Two-sided bounds on the three lowest Pᵉ levels of charges −3, −1, +4 with masses 1, 3, ∞

Particles 1, 2 and 3 have charges −3, −1, +4 and masses 1, 3, ∞, and move in continuous space. With ħ = 1,
H = p₁²/2 + p₂²/6 − 12/r₁ − 4/r₂ + 3/r₁₂,
where r₁ and r₂ are measured from particle 3.
The Pᵉ sector has L = 1 and even parity. It has no s orbitals, so its continuum starts at E∞ = −18, the 2p energy of the pair (1, 3). Enclose its lowest levels E₁ ≤ E₂ ≤ E₃, relative to the binding energies Bₖ = E∞ − Eₖ.

Bounds and the final ranges are rounded outwards (lower ends down, upper ends up). Gaps, shortfalls and percentages in the text come from the printed numbers, unless stated otherwise.

Dropping the repulsion. Removing the positive term 3/r₁₂ lowers every level and leaves the hydrogenic energies −72/n₁² − 24/n₂², of which those with both particles above 2p lie in the continuum. So E₁ ≥ −24.0000 (2p2p), E₂ ≥ −20.6667 (2p3p), E₃ ≥ −19.5000 (2p4p) and E₄ ≥ −18.9600 (2p5p). Particle 1's orbital is named first, and the two are coupled to L = 1. The radial functions begin 2p ∝ r₁ exp(−6r₁), 2p ∝ r₂ exp(−6r₂), 3p ∝ r₂(1 − 2r₂) exp(−4r₂), 4p ∝ r₂(1 − 3r₂ + 1.8r₂²) exp(−3r₂) and 5p ∝ r₂(1 − 3.6r₂ + 3.456r₂² − 0.9216r₂³) exp(−2.4r₂).

Bazley's projection. Part of the repulsion can be put back: summed over the lowest j of these states, Cauchy–Schwarz gives 1/r₁₂ ≥ Σ |m⟩(D⁻¹)ₘₙ⟨n| with Dₘₙ = ⟨m|r₁₂|n⟩. For 2p2p, 2p3p, 2p4p and 2p5p,
D ≈ [0.602, −0.114, −0.0443, −0.0258; −0.114, 1.14, −0.290, −0.115; −0.0443, −0.290, 1.97, −0.515; −0.0258, −0.115, −0.515, 3.08],
3D⁻¹ ≈ [5.11, 0.580, 0.227, 0.102; 0.580, 2.83, 0.480, 0.191; 0.227, 0.480, 1.68, 0.300; 0.102, 0.191, 0.300, 1.03],
whose diagonal keeps 86%, 88%, 87% and 80% of their mean repulsions 5.91, 3.20, 1.93 and 1.28. Adding such a matrix, unrounded, to the j energies and diagonalizing gives the bounds below, for some of the j tried. States left out keep their energies, and are named in brackets where they set a bound.
j | up to | E₁ ≥ | E₂ ≥ | E₃ ≥ | E₄ ≥
1 | 2p2p | −20.6667 (2p3p) | −19.5000 (2p4p) | −19.0130 | −18.9600 (2p5p)
2 | 2p3p | −19.5000 (2p4p) | −19.1403 | −18.9600 (2p5p) | −18.6667 (2p6p)
3 | 2p4p | −19.1404 | −18.9600 (2p5p) | −18.6667 (2p6p) | −18.4898 (2p7p)
4 | 2p5p | −19.1403 | −18.6667 (2p6p) | −18.4898 (2p7p) | −18.3750 (2p8p)
5 | 2p6p | −19.1403 | −18.4898 (2p7p) | −18.3750 (2p8p) | −18.2963 (2p9p)
8 | 2p9p | −19.1402 | −18.2859 | −18.2400 (2p10p) | −18.1984 (2p11p)
11 | 2p12p | −19.1402 | −18.2859 | −18.1421 (2p13p) | −18.1359
12 | 2p13p | −19.1401 | −18.2859 | −18.1359 | −18.1225 (2p14p)
14 | 2p15p | −19.1401 | −18.2859 | −18.1359 | −18.0938 (2p16p)
15 | 2p16p | −19.1401 | −18.2859 | −18.1359 | −18.0831 (2p17p)
16 | 2p17p | −19.1401 | −18.2859 | −18.1359 | −18.0799
19 | 2p20p | −19.1401 | −18.2859 | −18.1359 | −18.0799

Temple and Lehmann. Take the bound on E₄ as ρ = −18.0799. No level lies between E₃ and ρ, so (H − E₃)(H + 18.0799) ≥ 0. Any ψ with ⟨H⟩ < −18.0799 and variance σ² then gives E₃ ≥ ⟨H⟩ − σ²/(−18.0799 − ⟨H⟩). Temple's bound uses the third Rayleigh–Ritz function, and Lehmann's the function that maximizes the right-hand side, among
ψ = AP(Ω) exp(−6r₁ − 0.69r₂) + AP(Ω − 1) exp(−6.9r₁ − 6.9r₂),
where wⱼ = xⱼ + iyⱼ, A = w₁z₂ − z₁w₂, and each P(n) is any polynomial of degree n in r₁, r₂, r₁₂ (absent for n < 0). For φ = A exp(−6r₁ − 0.69r₂), with θᵢ the angle at particle i,
Hφ/φ ≈ −18.079 − 3.54/r₂ + 3/r₁₂,
[H, r₁₂]φ/φ ≈ −8/(3r₁₂) + 6 cos θ₁ + 0.23 cos θ₂,
so a factor 1 + 1.125r₁₂ cancels φ's pole at r₁₂ = 0. The table gives the Ritz upper bound, that function's variance, the two lower bounds, and the gap from Lehmann to Ritz.
Ω | terms | Ritz | σ² | Temple | Lehmann | gap/B₃ | seconds
1 | 5 | −16.55 | 37.1 | – | – | – | 0.02
2 | 14 | −18.110 | 0.118 | −22.1 | −18.149 | 0.31 | 0.03
3 | 30 | −18.1228 | 0.0361 | −18.97 | −18.136 | 0.10 | 0.06
4 | 55 | −18.1257 | 0.00785 | −18.30 | −18.1325 | 0.054 | 0.2
5 | 91 | −18.1262 | 0.00134 | −18.156 | −18.1288 | 0.021 | 0.4
6 | 140 | −18.12634 | 2.03e-4 | −18.1308 | −18.12690 | 0.0044 | 1
7 | 204 | −18.126357 | 2.74e-5 | −18.12695 | −18.126448 | 7.2e-4 | 3
8 | 285 | −18.126358 | 3.81e-6 | −18.126441 | −18.126374 | 1.3e-4 | 5
Up to Ω = 1 the Ritz value exceeds −18.0799, so no lower bound is given. Interval arithmetic certifies −18.126374 ≤ E₃ ≤ −18.126358, and the upper bound gives the scale B₃ ≈ 0.1264.

A certificate of 10 terms:
ψ = (1 − 0.08r₁₂ − 1.1r₂² + 0.26r₂³ − 0.009r₁r₂² + 0.0044r₂²r₁₂ + 0.009r₁r₂r₁₂) A exp(−6r₁ − 0.69r₂) + (11 + 30r₂r₁₂ + 40r₁r₁₂) A exp(−6.9r₁ − 6.9r₂)
has ⟨H⟩ ≈ −18.0976 and σ² ≈ 6.97e-4. Subtracting 6.97e-4/0.0177 gives E₃ ≥ −18.137, which is 0.084 B₃ short of the upper bound. Refitting without each term in turn, with unrounded coefficients, multiplies the shortfall by 1.4, 1.2, 3.2, 5.5, 1.0, 1.4, 1.0, 1.1, 1.1, 1.1. With so few terms the bound is still weaker than Bazley's −18.1359.

Where the slack in E₃ is. By quadrature, each range of the larger distance holds these shares of the Ritz function's probability and variance:
max(r₁, r₂) | probability at Ω = 5 | σ² at Ω = 2 | σ² at Ω = 5
below 0.2 | < 0.1% | 34.0% | 33.0%
0.2 to 1 | 1.7% | 61.8% | 50.0%
1 to 6 | 54.1% | 3.9% | 13.1%
6 to 10 | 42.4% | 0.2% | 1.2%
above 10 | 1.8% | 0.1% | 2.7%

Level 2. The lower bound on E₃, rounded down, now serves as ρ = −18.127, with
ψ = AP(Ω) exp(−6r₁ − 0.92r₂) + AP(Ω − 1) exp(−6.9r₁ − 6.9r₂). Its first term has Hφ/φ ≈ −18.141 − 3.39/r₂ + 3/r₁₂.
Ω | terms | Ritz | σ² | Temple | Lehmann | gap/B₂ | seconds
1 | 5 | −18.1906 | 0.222 | −21.7 | −18.34 | 0.59 | 0.03
2 | 14 | −18.2382 | 0.237 | −20.4 | −18.263 | 0.097 | 0.04
3 | 30 | −18.2529 | 0.0424 | −18.59 | −18.2580 | 0.020 | 0.09
4 | 55 | −18.2548 | 0.00517 | −18.296 | −18.2568 | 0.0078 | 0.2
5 | 91 | −18.25508 | 4.69e-4 | −18.2588 | −18.25562 | 0.0021 | 0.5
6 | 140 | −18.255096 | 4.80e-5 | −18.25548 | −18.255176 | 3.1e-4 | 1
7 | 204 | −18.255097 | 4.612e-6 | −18.255134 | −18.255111 | 5.5e-5 | 3
8 | 285 | −18.2550978 | 1.09e-6 | −18.2551064 | −18.2551020 | 1.6e-5 | 6
At Ω = 2, by the unrounded values, Lehmann gives up about 0.077 in ⟨H⟩ to cut σ² from 0.237 to 0.00349. So −18.2551020 ≤ E₂ ≤ −18.2550978, and the upper bound gives the scale B₂ ≈ 0.2551.

A certificate of 9 terms:
ψ = (1 − 3.6r₂ − 0.3r₁₂ + 1.9r₂² + 0.19r₂r₁₂ − 0.0029r₁r₁₂ − 0.058r₁r₂² + 0.058r₁r₂r₁₂ − 0.0093r₂r₁₂²) A exp(−6r₁ − 0.92r₂)
has ⟨H⟩ ≈ −18.16347 and σ² ≈ 0.00351. Subtracting 0.00351/0.03647 gives E₂ ≥ −18.2598, which is 0.018 B₂ short of the upper bound. Refitted without each term in turn, the shortfall grows by factors of 1.4, 4.1, 1.8, 14, 1.9, 1.0, 1.9, 1.9, 1.4.

Lehmann's bound on E₂ at Ω = 5, with other proved values of ρ, each rounded down, and its shortfall from the upper bound −18.2550978:
level that ρ bounds, and how | ρ | E₂ ≥ | shortfall/B₂
E₃, Bazley, j = 8 | −18.24 | −18.2618 | 0.026
E₃, Bazley, j = 19 | −18.136 | −18.25586 | 0.0030
E₃, as above | −18.127 | −18.25562 | 0.0020

Level 1. The lower bound on E₂, rounded down, now serves as ρ = −18.256, with
ψ = AP(Ω) exp(−6r₁ − 3.3r₂) + AP(Ω − 1) exp(−5.1r₁ − 6r₂) + AP(Ω − 1) exp(−10r₁ − 10r₂). Its first term has Hφ/φ ≈ −19.815 − 1.8/r₂ + 3/r₁₂.
Ω | terms | Ritz | σ² | Temple | Lehmann | gap/B₁ | seconds
0 | 1 | −18.69 | 2.735 | −25.0 | −25.0 | 7.3 | 0.02
1 | 6 | −18.84 | 0.684 | −20.1 | −19.52 | 0.78 | 0.03
2 | 18 | −18.867 | 0.0294 | −18.916 | −18.902 | 0.040 | 0.07
3 | 40 | −18.8684 | 0.00172 | −18.8713 | −18.8705 | 0.0024 | 0.1
4 | 75 | −18.868454 | 9.57e-5 | −18.86862 | −18.86857 | 1.3e-4 | 0.4
5 | 126 | −18.8684555 | 9.29e-6 | −18.868471 | −18.8684653 | 1.1e-5 | 1
6 | 196 | −18.8684556 | 1.16e-6 | −18.8684575 | −18.8684570 | 1.6e-6 | 2
7 | 288 | −18.86845560 | 2.45e-7 | −18.86845601 | −18.86845588 | 3.2e-7 | 6
So −18.86845588 ≤ E₁ ≤ −18.86845560, and the upper bound gives the scale B₁ ≈ 0.8685.

A certificate of 8 terms:
ψ = (r₂ − 0.37r₁r₂ + 0.34r₁r₁₂) A exp(−6r₁ − 3.3r₂) + (1.6 − 1.2r₁ + 1.5r₁₂ − 0.82r₁r₂ − 0.27r₁₂²) A exp(−5.1r₁ − 6r₂)
has ⟨H⟩ ≈ −18.8604 and σ² ≈ 0.0610. Subtracting 0.0610/0.6044 gives E₁ ≥ −18.962, which is 0.11 B₁ short of the upper bound. Refitted without each term in turn, the shortfall grows by factors of 53, 2.2, 2.1, 14, 3.9, 7.9, 1.6, 1.3.

Uncertified moments of three trial functions for E₁, where a cusp is the mean logarithmic slope of ψ/A at contact:
function | Ritz, Ω = 1 | Lehmann, Ω = 1 | Ritz, Ω = 7
⟨r₁⟩ | 0.4386 | 0.4296 | 0.4413
⟨r₂⟩ | 0.7441 | 0.9547 | 0.7272
⟨r₁₂⟩ | 0.9054 | 1.081 | 0.8930
⟨1/r₁₂⟩ | 1.351 | 1.111 | 1.360
cusp in r₁ (Kato's value: −6) | −6.017 | −6.066 | −6.000
cusp in r₂ (Kato's value: −6) | −5.447 | −5.708 | −6.001
cusp in r₁₂ (Kato's value: 1.125) | 0.317 | 0.450 | 1.12

Bazley's slack. At j = 19, with an eigenvector of about 0.915 2p2p − 0.402 2p3p − 0.014 2p5p − 0.010 2p4p + …, the bound E₁ ≥ −19.1401 falls short of the best upper bound by 0.31 B₁. By the unrounded bounds, adding the single state 3p3p recovers 0.021% of the shortfall, 3d3d 14%, 3p4p 0.019%, 3d4d 0.71%, 4p3p 0.0094% and 4d3d 1.8%. These gains needn't add, and these states together recover 19%.

What follows. Far out, particle 2 feels −1/r and has reduced mass 3, so B = 1.5/ν² defines an effective quantum number ν. The last 3 columns show how far each lower bound falls short of the best upper one, divided by that level's scale.
k | Bₖ | ν | no repulsion | Bazley | Lehmann
1 | 0.86845560 to 0.86845588 | 1.314 to 1.315 | 5.9 | 0.31 | 3.2e-7
2 | 0.2550978 to 0.2551020 | 2.424 to 2.425 | 9.5 | 0.12 | 1.6e-5
3 | 0.126358 to 0.126374 | 3.445 to 3.446 | 11 | 0.075 | 1.3e-4